Temple's inequality for the transverse-field Ising model on a star with four arms

The bonds ⟨ij⟩ are 1–2, 1–3, 1–4, 1–5. With Pauli matrices, H = Σ J ZᵢZⱼ − Σ h Xᵢ. Enclose the lowest eigenvalue E₀ for
  (a) J = 1; h = 2
  (b) J = −2; h = 3
  (c) J = 1; h = 4 on site 1 and 2 elsewhere

Bounds on energies and overlaps are rounded outwards (lower ones down, upper ones up). Percentages come from the rounded numbers as printed.

(a) No off-diagonal element is positive, so by Perron–Frobenius some ground state is nonnegative and has every symmetry. Up to the site permutations (2 3 4 5) and (2 3), and flipping all spins, the amplitudes (with their weights) are ψ₁ on ↑↑↑↑↑ (2), ψ₂ on ↓↑↑↑↑ (2), ψ₃ on ↑↓↑↑↑ (8), ψ₄ on ↓↓↑↑↑ (8), ψ₅ on ↑↓↓↑↑ (12). The weight w counts the configurations that share an amplitude. H is symmetric for the squared norm Σ wψ², and ⟨H⟩ = Σ wψ(Hψ)/Σ wψ². On the amplitudes, H acts as
  (Hψ)₁ = 4ψ₁ − 2ψ₂ − 8ψ₃
  (Hψ)₂ = −2ψ₁ − 4ψ₂ − 8ψ₄
  (Hψ)₃ = −2ψ₁ + 2ψ₃ − 2ψ₄ − 6ψ₅
  (Hψ)₄ = −2ψ₂ − 2ψ₃ − 2ψ₄ − 6ψ₅
  (Hψ)₅ = −4ψ₃ − 4ψ₄ − 2ψ₅

Delete row and column 4. What is left maps (1, 1, 1, 1) to (−6, −6, −6, −6), so none of its levels is below the smallest entry-by-entry ratio of the second vector to the first (Barta). By interlacing, the second level of these equations is at least β = −6. Then ⟨(H − E₀)(H − β)⟩ ≥ 0 gives E₀ ≥ ⟨H⟩ − σ²/(β − ⟨H⟩), for a state of variance σ² with ⟨H⟩ < β (Temple), while E₀ ≤ ⟨H⟩.

ψ = (2, 4, 2, 3, 2) has Hψ = (−16, −44, −18, −30, −24), and
  ⟨ψ|ψ⟩ = 8 + 32 + 32 + 72 + 48 = 192
  ⟨ψ|Hψ⟩ = −64 − 352 − 288 − 720 − 576 = −2000
  ⟨Hψ|Hψ⟩ = 512 + 3872 + 2592 + 7200 + 6912 = 21088
So ⟨H⟩ = −2000/192 = −125/12 ≤ −10.4166 and σ² = 21088/192 − (2000/192)² ≈ 1.3264. In terms of the three sums, Temple's bound is (β⟨ψ|Hψ⟩ − ⟨Hψ|Hψ⟩)/(β⟨ψ|ψ⟩ − ⟨ψ|Hψ⟩), so E₀ ≥ [−6·(−2000) − 21088]/[−6·192 + 2000] = −568/53 ≥ −10.7170.

ψ = (6, 16, 7, 12, 9) has Hψ = (−64, −172, −76, −124, −94), and
  ⟨ψ|ψ⟩ = 72 + 512 + 392 + 1152 + 972 = 3100
  ⟨ψ|Hψ⟩ = −768 − 5504 − 4256 − 11904 − 10152 = −32584
  ⟨Hψ|Hψ⟩ = 8192 + 59168 + 46208 + 123008 + 106032 = 342608
So ⟨H⟩ = −32584/3100 = −8146/775 ≤ −10.5109 and σ² = 342608/3100 − (32584/3100)² ≈ 0.0383. Then E₀ ≥ [−6·(−32584) − 342608]/[−6·3100 + 32584] = −4597/437 ≥ −10.5195. This state's squared overlap with the ground state is at least (β − ⟨H⟩)/(β − E₀) (Eckart), and so by the lower bound at least 0.998.

Hence −10.5195 ≤ E₀ ≤ −10.5109, a gap of 0.13% of the trial energy's depth below the best unsymmetrized configuration (at −4). Numerically (uncertified) E₀ ≈ −10.51429, so the lower bound has 61% of the slack.

(b) Now
  (Hψ)₁ = −8ψ₁ − 3ψ₂ − 12ψ₃
  (Hψ)₂ = −3ψ₁ + 8ψ₂ − 12ψ₄
  (Hψ)₃ = −3ψ₁ − 4ψ₃ − 3ψ₄ − 9ψ₅
  (Hψ)₄ = −3ψ₂ − 3ψ₃ + 4ψ₄ − 9ψ₅
  (Hψ)₅ = −6ψ₃ − 6ψ₄ − 3ψ₅

Delete row and column 3. What is left maps (5, 3, 2, 2) to (−49, −15, −19, −18), so β = −49/5.

ψ = (3, 1, 2, 1, 1) has Hψ = (−51, −13, −29, −14, −21), and
  ⟨ψ|ψ⟩ = 18 + 2 + 32 + 8 + 12 = 72
  ⟨ψ|Hψ⟩ = −306 − 26 − 464 − 112 − 252 = −1160
  ⟨Hψ|Hψ⟩ = 5202 + 338 + 6728 + 1568 + 5292 = 19128
So ⟨H⟩ = −1160/72 = −145/9 ≤ −16.1111 and σ² = 19128/72 − (1160/72)² ≈ 6.0988. Then E₀ ≥ [−(49/5)·(−1160) − 19128]/[−(49/5)·72 + 1160] = −2425/142 ≥ −17.0775.

ψ = (16, 4, 10, 5, 7) has Hψ = (−260, −76, −166, −85, −111), and
  ⟨ψ|ψ⟩ = 512 + 32 + 800 + 200 + 588 = 2132
  ⟨ψ|Hψ⟩ = −8320 − 608 − 13280 − 3400 − 9324 = −34932
  ⟨Hψ|Hψ⟩ = 135200 + 11552 + 220448 + 57800 + 147852 = 572852
So ⟨H⟩ = −34932/2132 = −213/13 ≤ −16.3846 and σ² = 572852/2132 − (34932/2132)² ≈ 0.2367. Then E₀ ≥ [−(49/5)·(−34932) − 572852]/[−(49/5)·2132 + 34932] = −1757/107 ≥ −16.4206. This state's squared overlap with the ground state is at least 0.994.

Hence −16.4206 ≤ E₀ ≤ −16.3846, a gap of 0.43% of the trial energy's depth below the best unsymmetrized configuration (at −8). Numerically E₀ ≈ −16.3956, so the lower bound has 69% of the slack.

(c) Now
  (Hψ)₁ = 4ψ₁ − 4ψ₂ − 8ψ₃
  (Hψ)₂ = −4ψ₁ − 4ψ₂ − 8ψ₄
  (Hψ)₃ = −2ψ₁ + 2ψ₃ − 4ψ₄ − 6ψ₅
  (Hψ)₄ = −2ψ₂ − 4ψ₃ − 2ψ₄ − 6ψ₅
  (Hψ)₅ = −4ψ₃ − 4ψ₄ − 4ψ₅

Delete row and column 4. What is left maps (1, 1, 1, 1) to (−8, −8, −6, −8), so β = −8.

ψ = (2, 4, 2, 3, 2) has Hψ = (−24, −48, −24, −34, −28), and
  ⟨ψ|ψ⟩ = 8 + 32 + 32 + 72 + 48 = 192
  ⟨ψ|Hψ⟩ = −96 − 384 − 384 − 816 − 672 = −2352
  ⟨Hψ|Hψ⟩ = 1152 + 4608 + 4608 + 9248 + 9408 = 29024
So ⟨H⟩ = −2352/192 = −49/4 = −12.25 and σ² = 29024/192 − (2352/192)² ≈ 1.1042. Then E₀ ≥ [−8·(−2352) − 29024]/[−8·192 + 2352] = −638/51 ≥ −12.5099.

ψ = (7, 14, 8, 11, 9) has Hψ = (−92, −172, −96, −136, −112), and
  ⟨ψ|ψ⟩ = 98 + 392 + 512 + 968 + 972 = 2942
  ⟨ψ|Hψ⟩ = −1288 − 4816 − 6144 − 11968 − 12096 = −36312
  ⟨Hψ|Hψ⟩ = 16928 + 59168 + 73728 + 147968 + 150528 = 448320
So ⟨H⟩ = −36312/2942 ≤ −12.3426 and σ² = 448320/2942 − (36312/2942)² ≈ 0.0458. Then E₀ ≥ [−8·(−36312) − 448320]/[−8·2942 + 36312] ≥ −12.3532. This state's squared overlap with the ground state is at least 0.997.

Hence −12.3532 ≤ E₀ ≤ −12.3426, a gap of 0.13% of the trial energy's depth below the best unsymmetrized configuration (at −4). Numerically E₀ ≈ −12.3449, so the lower bound has 78% of the slack.